Choosing N-representability conditions beyond P, Q and G: 5 electrons in 7 orbitals of CH₃O···H···BeH with H1 2.25 Å from O and 1.29 Å from Be

The reacting complex CH₃O···H···BeH, with H1 2.25 Å from O and 1.29 Å from Be, in a straight line. Its heavy atoms lie in the xy plane. Bond lengths in Å: Be–H8 1.28. We keep 5 electrons in 7 localized ROHF/6-31G orbitals of the doublet, and freeze the other 18. Filled in the mean field: 1 = σ(H1–Be), 2 = σ(Be–H8). Half filled: 3 = p(O). Empty: 4 = pz(Be), 5 = p(Be), 6 = σ*(Be–H8), 7 = σ*(H1–Be).

H = Σ h_pq E_pq + ½ Σ (pq|rs)(E_pq E_rs − δ_qr E_ps), where E_pq = a_p†a_q + b_p†b_q, and a and b annihilate up and down electrons. Our bounds are for this finite model, defined by these rounded integrals, with h_pq = h_qp, (pq|rs) = (qp|rs) = (rs|pq) and all others zero. Repulsion integrals under 5 were replaced by their mean field. All energies are in millihartree.
h11 = −1741, h22 = −1648, h33 = −1251, h44 = −1274, h55 = −1274, h66 = −915, h77 = −998, h12 = −6, h13 = 12, h16 = 9, h17 = −78, h23 = −3, h26 = 33, h27 = 8, h36 = 10, h37 = −15, h57 = 5, h67 = 199
(11|11) = 565, (11|22) = 245, (11|33) = 220, (11|44) = 328, (11|55) = 328, (11|66) = 261, (11|77) = 534, (22|22) = 569, (22|33) = 117, (22|44) = 328, (22|55) = 328, (22|66) = 535, (22|77) = 260, (33|33) = 776, (33|44) = 146, (33|55) = 146, (33|66) = 123, (33|77) = 208, (44|44) = 365, (44|55) = 326, (44|66) = 327, (44|77) = 326, (55|55) = 365, (55|66) = 327, (55|77) = 326, (66|66) = 540, (66|77) = 272, (77|77) = 543
(13|13) = 6, (14|14) = 29, (15|15) = 29, (16|16) = 6, (17|17) = 129, (24|24) = 29, (25|25) = 29, (26|26) = 129, (27|27) = 5, (45|45) = 20, (46|46) = 29, (47|47) = 29, (56|56) = 29, (57|57) = 29, (67|67) = 5
(11|12) = −8, (11|13) = −26, (11|16) = −26, (11|17) = 107, (11|26) = 33, (11|27) = −17, (11|67) = 14, (22|12) = −9, (22|13) = −12, (22|16) = 18, (22|17) = −33, (22|23) = 6, (22|26) = −108, (22|27) = 23, (22|36) = −5, (22|37) = 8, (22|67) = 16, (33|13) = 39, (33|16) = −8, (33|17) = 37, (33|26) = 9, (33|27) = −5, (33|36) = 9, (33|37) = −27, (44|13) = −17, (44|17) = −31, (44|26) = 31, (44|37) = 9, (55|13) = −17, (55|17) = −31, (55|26) = 31, (55|37) = 9, (66|12) = −8, (66|13) = −13, (66|16) = 16, (66|17) = −31, (66|23) = 5, (66|26) = −120, (66|27) = 13, (66|36) = −5, (66|37) = 8, (66|67) = 16, (77|12) = −7, (77|13) = −24, (77|16) = −16, (77|17) = 123, (77|26) = 31, (77|27) = −16, (77|67) = 14
(12|17) = −9, (12|26) = 9, (14|24) = 16, (14|46) = 15, (14|47) = −27, (15|25) = 16, (15|56) = 15, (15|57) = −27, (16|17) = −5, (16|26) = −7, (17|26) = −6, (17|27) = −6, (17|37) = −9, (17|67) = 5, (24|46) = 27, (24|47) = −15, (25|56) = 27, (25|57) = −15, (26|67) = −7, (46|47) = −17, (56|57) = −17

How cheaply can we bound the energy E of the lowest doublet to within 0.3? The variational 2-RDM (two-electron reduced density matrix) lower bound, or bootstrap, is a semidefinite program. Its unknowns are the one- and two-body moments (expectation values), and it minimizes ⟨H⟩ under conditions that the true state meets. The moments that it finds, the minimizer, need not be those of any state. They can be taken real, and averaged over spin rotations and the changes of orbitals' signs that leave H unchanged. For an open shell, averaging over rotations makes the program smaller but the bound weaker. We start with the sum rules ⟨N⟩ = 5, ⟨E_pq N⟩ = 5⟨E_pq⟩ and ⟨S²⟩ = ¾, and with ⟨O†O⟩ ≥ 0 for every O that removes two electrons (the P condition), adds two (Q) or moves one (G). At each step we try further conditions, going on to larger ones, up to a limit, if none gains much. We shortlist them by their results, and from that list keep the cheapest that meets the target, or else the cheapest that gains at least three quarters as much as the best.

For orbital 1, say, n1 = E11, m1 = 2 − n1, q1 = n1 − 1, S1 is its spin, and z1, s1 and d1 project on zero, single and double occupation. A configuration lists the number of electrons in each orbital. The upper bound comes from a truncated configuration-interaction (CI) trial state, here multireference CISD (up to two electrons moved from 2210000 or 0210002), at −5275.531. Its main configurations, with their weights rounded down, are 2210000 97.6%, 0210002 0.80%, 2010020 0.76%, 1110200 0.13%, 1112000 0.13%, 2010200 0.07%. We build several such states with the help of full CI, which is affordable here, and pick one with a small error. Full CI also guides the search, by showing how much is left to gain. Numbers are computed in floating point unless they are called proved. Proved bounds are rounded outwards. Unproved energies and gains can be off by 1 in their last digit, as we round them so that they add up. Working uses the printed numbers, an expectation value given without working uses the unrounded moments, and a 0 may be a small number rounded.

Step 1. P, Q and G give −5277.360, which leaves a gap of 1.829. We show a few of the moments, rounded, in units of 10⁻⁴. We mostly pick ones that differ a lot from the trial state's, or that a test below depends on.
moment | meaning | trial state | minimizer
z2 | σ(Be–H8) empty | 96 | 111
m1m2 | holes in σ(H1–Be) times holes in σ(Be–H8) | 36 | 272
S1·S2 | spin correlation of σ(H1–Be) and σ(Be–H8) | −23 | 21
S1·S3 | spin correlation of σ(H1–Be) and p(O) | 0 | −134
S2·S3 | spin correlation of σ(Be–H8) and p(O) | 0 | 47
S3·S7 | spin correlation of p(O) and σ*(H1–Be) | 0 | −28
E62² | a pair from σ(Be–H8) to σ*(Be–H8) | −1747 | −1807
Against the trial state, the minimizer changes the terms of H that move no electrons by +4.20. Among the others, it saves most on moving a pair from σ(Be–H8) to σ*(Be–H8) (−0.77), then an electron from σ(H1–Be) to p(O) (−0.69), then a pair from σ(H1–Be) to σ*(H1–Be) (−0.58).

To find the numbered tests, we scan thousands of simple inequalities at the minimizer, and pick a few that it breaks, favouring short ones with a large estimated gain.

(1) The spin of σ(H1–Be) can couple to σ(Be–H8) only while that holds one electron, and S1·S2 is −¾ in a singlet and ¼ in a triplet. So S1·S2 ≤ ¼ s2.
⟨¼ s2 − S1·S2⟩ = ¼(44) − 21 = −10, which is impossible. The trial state gives 32.

(2) An odd number of electrons in p(O) leaves a net spin. With Y = q3 and T = 2 S1 + S3 + 2 S7, Y + 2Tz is odd, so its square is at least 1, and averaging over rotations gives 3Y² + 4T² ≥ 3.
⟨Y²⟩ = ⟨1 − s3⟩ = 10000 − 9987 = 13
⟨T²⟩ = ⟨3 s1 + ¾ s3 + 3 s7 + 4 S1·S3 + 8 S1·S7 + 4 S3·S7⟩ = 3(44) + ¾(9987) + 3(17) + 4(−134) + 8(1) + 4(−28) ≈ 7033
⟨3Y² + 4T² − 3⟩ = 3(13) + 4(7033) − 30000 = −1829, which is impossible. The trial state gives 554.

(3) While σ(Be–H8) holds one electron, the other orbitals have spin 0 or 1, to make ½ in all. Then S2·S = ½(S² + S2² − (S − S2)²) is ¾ or −¼. So S2·S ≤ ¾ s2.
⟨S2·S⟩ = ⟨¾ s2 + S1·S2 + S2·S3 + S2·S4 + S2·S5 + S2·S6 + S2·S7⟩ = ¾(44) + 21 + 47 + 2 + (−1) + 0 + (−4) = 98
⟨¾ s2 − S2·S⟩ = ¾(44) − 98 = −65, which is impossible. The trial state gives 25.5. Mixing in 65/90.5 ≈ 72% of the trial state would repair it, so alone it can close at most that much of the gap.

Erdahl's T2 condition is ⟨O†O + OO†⟩ ≥ 0 for any sum O of products of a creator followed by two annihilators. The three-body terms cancel. Braces limit O to some orbitals. Three sets in braces give the orbitals for each of O's three factors. Doublet or quartet limits O to that spin. We can ask that a few orbitals have a positive reduced density matrix, with only the electron numbers and spins that the other orbitals can complete. Its higher moments are new unknowns, shared with any other condition on those orbitals.
A condition's cost is its number of Lagrange multipliers: one for an equation or inequality, and r(r + 1)/2 for each spin block with r rows, which makes 3724 for P, Q and G. Its least eigenvalue is that of its matrix at the current minimizer, in the moments' units, with a row for each distinct product of operators. Its gain is the rise in the bound when we add it and solve again. A density matrix has a row for each allowed state. Higher moments are chosen to make the least eigenvalue as large as possible, even where kept conditions share them.
To search for good orbitals for a type of condition, we estimate the gains of many choices, solve with up to three of the most promising, and list the best. Other candidates may just take the orbitals of a numbered test. In all we solve with 14 conditions, and list 10.
condition | cost | least eigenvalue | gain
(3) alone | 1 | – | 0.022
(3) for every choice of orbitals | 7 | – | 0.048
density matrix of {1,2} | 15 | −13 | 0.080
(1) for every choice of orbitals | 42 | – | 0.061
quartet T2 on {1,2,6} | 45 | −25 | 0.273
density matrix of {1,3,7} | 104 | −4.2 | 0.126
(2) for every choice of orbitals | 105 | – | 0.046
density matrices of {1,2,4}, {1,2,5}, {1,2,6} and {1,2,7} | 416 | −5.9 | 1.026
T2 on {1,2,6}†{1,2}{2,6,7} | 681 | −43 | 0.606
density matrix of {1,2,6,7} | 847 | −2.2 | 1.291
We keep the density matrices of {1,2,4}, {1,2,5}, {1,2,6} and {1,2,7}, and the gap falls to 0.803.

Step 2.
moment | meaning | trial state | minimizer
d6 | σ*(Be–H8) doubly occupied | 79 | 83
S1·S3 | spin correlation of σ(H1–Be) and p(O) | 0 | −59
S2·S3 | spin correlation of σ(Be–H8) and p(O) | 0 | 42
S3·S6 | spin correlation of p(O) and σ*(Be–H8) | 0 | 32
E76 | an electron from σ*(Be–H8) to σ*(H1–Be) | −61 | −70

(4) The spin of p(O) can couple to σ*(Be–H8) only while that holds one electron. So S3·S6 ≤ ¼ s6.
⟨¼ s6 − S3·S6⟩ = ¼(16) − 32 = −28, which is impossible. The trial state gives 2.9.

(5) The spin of σ(H1–Be) can't pair fully with σ(Be–H8) and p(O) at once. They have spin j ≤ 1, and its product with a spin ½ is at least −(j + 1)/2. So S1·(S2 + S3) ≥ −s1.
⟨s1 + S1·S2 + S1·S3⟩ = 41 + (−24) + (−59) = −42, which is impossible. The trial state gives 9.8.

T1 is like T2, but for products of three annihilators.
We solve with 12 conditions, and list 8.
condition | cost | least eigenvalue | gain
(4) alone | 1 | – | 0.005
density matrix of {3,6} | 15 | −14 | 0.008
density matrix of {1,2,3} | 104 | −4.9 | 0.074
(5) for every choice of orbitals | 105 | – | 0.018
T1 on {3,7}{6,7}{1,2,3} | 218 | −33 | 0.025
T2 on {1,2,6}†{3}{1,2,3,6} | 276 | −47 | 0.035
density matrix of {1,2,6,7} | 847 | −0.19 | 0.284
T1 on {1,2,3,6,7} | 875 | −35 | 0.134
We keep the density matrix of {1,2,6,7}, and the gap falls to 0.519.

Step 3.
moment | meaning | trial state | minimizer
d7 | σ*(H1–Be) doubly occupied | 83 | 85
z2 | σ(Be–H8) empty | 96 | 101
S2·S3 | spin correlation of σ(Be–H8) and p(O) | 0 | 48
S3·S7 | spin correlation of p(O) and σ*(H1–Be) | 0 | −51
E31 | an electron from σ(H1–Be) to p(O) | −32 | −25

(6) An odd number of electrons in p(O) leaves a net spin. With Y = q3 and T = S3 + 2 S7, Y + 2Tz is odd, so 3Y² + 4T² ≥ 3.
⟨Y²⟩ = ⟨1 − s3⟩ = 10000 − 9993 = 7
⟨T²⟩ = ⟨¾ s3 + 3 s7 + 4 S3·S7⟩ = ¾(9993) + 3(15) + 4(−51) ≈ 7336
⟨3Y² + 4T² − 3⟩ = 3(7) + 4(7336) − 30000 = −635, which is impossible. The trial state gives 157.

T2′ extends T2 by letting each of its two squares add its own single annihilators, on any of the same orbitals, to O.
(7) This tests the spins and occupations of σ(Be–H8) and p(O) with the T2′ operators u = a2E23, v = m2a3 and w = E13a2, writing (u,v) for ⟨u†v + vu†⟩.
(u,u) = ⟨m2 − z2 − 2 S2·S3⟩ = 241 − 101 − 2(48) = 44
(v,v) = ⟨m2 + 2 z2⟩ = 241 + 2(101) = 443
(w,w) = ⟨½ m1 + ½ m2 − ½ m1m2 + ½ m1q3 − ½ m2q3 − 2 S1·S3⟩ = ½(252) + ½(241) − ½(49) + ½(1) − ½(−8) − 2(−27) = 280.5
(u,v) = ⟨½ m2 + z2⟩ = ½(241) + 101 = 221.5
(u,w) = ⟨½ m2E21 + E31E23⟩ = ½(−11) + (−23) = −28.5
(v,w) = ⟨−½ m2E21 + ½ E31E23⟩ = −½(−11) + ½(−23) = −6
For O = 8u − 4v + w, (O,O) = 64(44) + 16(443) + 280.5 − 64(221.5) + 16(−28.5) − 8(−6) = −4399.5, which is impossible. The trial state gives 1872.

We solve with 14 conditions, and list 8.
condition | cost | least eigenvalue | gain
density matrix of {3,7} | 15 | −6.6 | 0.008
density matrix of {1,2,3} | 104 | −5.1 | 0.099
(7) for every choice of orbitals | 210 | – | 0.021
T1 on {1,2,3,7} | 220 | −12 | 0.070
T2 on {1,2,7}†{3}{1,2,3,7} | 276 | −52 | 0.088
quartet T2 on {1,2,3,7} | 300 | −27 | 0.046
density matrices of {1,2,3}, {1,3,7}, {2,3,5} and {2,3,7} | 416 | −5.1 | 0.163
T1 on {1,2,3,6,7} | 875 | −34 | 0.119
The last addition has raised the gain of the density matrix of {1,2,3} from 0.074 to 0.099. We keep the density matrices of {1,2,3}, {1,3,7}, {2,3,5} and {2,3,7}, and the gap falls to 0.356.

Step 4. The unit is now 10⁻⁵.
moment | meaning | trial state | minimizer
d4 | pz(Be) doubly occupied | 287 | 324
S3·S4 | spin correlation of p(O) and pz(Be) | 0 | 84
S3·S7 | spin correlation of p(O) and σ*(H1–Be) | −1 | −81
E76 | an electron from σ*(Be–H8) to σ*(H1–Be) | −614 | −655
E62² | a pair from σ(Be–H8) to σ*(Be–H8) | −17468 | −17629
Against the trial state, the minimizer changes the terms of H that move no electrons by +1.27. Among the others, it saves most on moving a pair from σ(Be–H8) to σ*(Be–H8) (−0.21), then an electron from σ*(Be–H8) to σ*(H1–Be) (−0.20), then an electron from σ(Be–H8) to σ*(Be–H8) (−0.18).

(8) W = S1·S4 − S3·S4 vanishes unless pz(Be) has an unpaired electron. If only orbital 1 has one too, W ≥ −¾, and if only 3 has, W ≥ −¼. If both have, W is 0 in the quartet and ±½√3 in the doublets. So, rounding down, W ≥ −⅞ s4.
⟨⅞ s4 + S1·S4 − S3·S4⟩ = ⅞(2) + (−1) − 84 ≈ −83, which is impossible. The trial state gives 0.

We solve with 26 conditions, and list 12. From a long list like this one we also drop some at random, but never the best of all.
condition | cost | least eigenvalue | gain
quartet T2 on {3,6,7} | 45 | −36 | 0.002
density matrix of {1,3,4} | 104 | −11 | 0.002
(8) for every choice of orbitals | 210 | – | 0.006
T1 on {1,7}{1,2,3}{3,6,7} | 396 | −13 | 0.007
density matrices of {2,3,4}, {3,4,6}, {3,6,7} and {5,6,7} | 416 | −11 | 0.016
density matrix of {1,3,4,6} | 847 | −3.1 | 0.014
T1 on {1,2,3,6,7} | 875 | −26 | 0.013
quartet T2 on {1,2,3,5,6,7}†{1,3,6,7}{2,3,6,7} | 1830 | −59 | 0.035
T1 on {1,2,4,5,6,7} | 2695 | −6.8 | 0.022
quartet T2 on {1,2,3,6,7}†{1,3,4,5,6,7}{2,3,4,5,6,7} | 5565 | −61 | 0.036
all of T1 | 6958 | −40 | 0.048
T2′ on {1,2,3,6,7} | 10455 | −128 | 0.064
The last addition has cut the gain of T1 on {1,2,3,6,7} from 0.119 to 0.013. We keep T2′ on {1,2,3,6,7}, and the gap falls to 0.292.

These four additions cost 12134, and meet the target. Leaving out each addition in turn would lose 0.000, 0.060, 0.003 and 0.064. So the density matrices of {1,2,4}, {1,2,5}, {1,2,6} and {1,2,7}, the costliest that the target can spare, could now be dropped, which would save 416 and leave a gap of 0.292. For comparison, P, Q and G would leave 0.713 with all of T1 at a cost of 6958, or 0.219 with all of T2′ at a cost of 74781.

For the member of the multiplet with Sz = S, which S₊ annihilates, instead of the average over rotations, P, Q and G alone would cost 10675 and leave an energy gap of 1.446.

For the conditions that we kept, the Lagrange multipliers write H as a constant plus terms with nonnegative expectation values (a sum-of-squares certificate, too long to print). Rounding them and the trial state, checking in exact arithmetic and rounding the result outwards proves −5275.824 ≤ E ≤ −5275.531.
Evaluating the certificate in the trial state shows where the remaining gap is, rounded so as to add up: 0.050 in P, 0.072 in Q, 0.051 in G, 0.006 in the density matrices of {1,2,4}, {1,2,5}, {1,2,6} and {1,2,7}, 0.030 in the density matrix of {1,2,6,7}, 0.005 in the density matrices of {1,2,3}, {1,3,7}, {2,3,5} and {2,3,7} and 0.078 in T2′ on {1,2,3,6,7}. Full CI gives −5275.738, so 0.207 of the gap is the trial state's own error.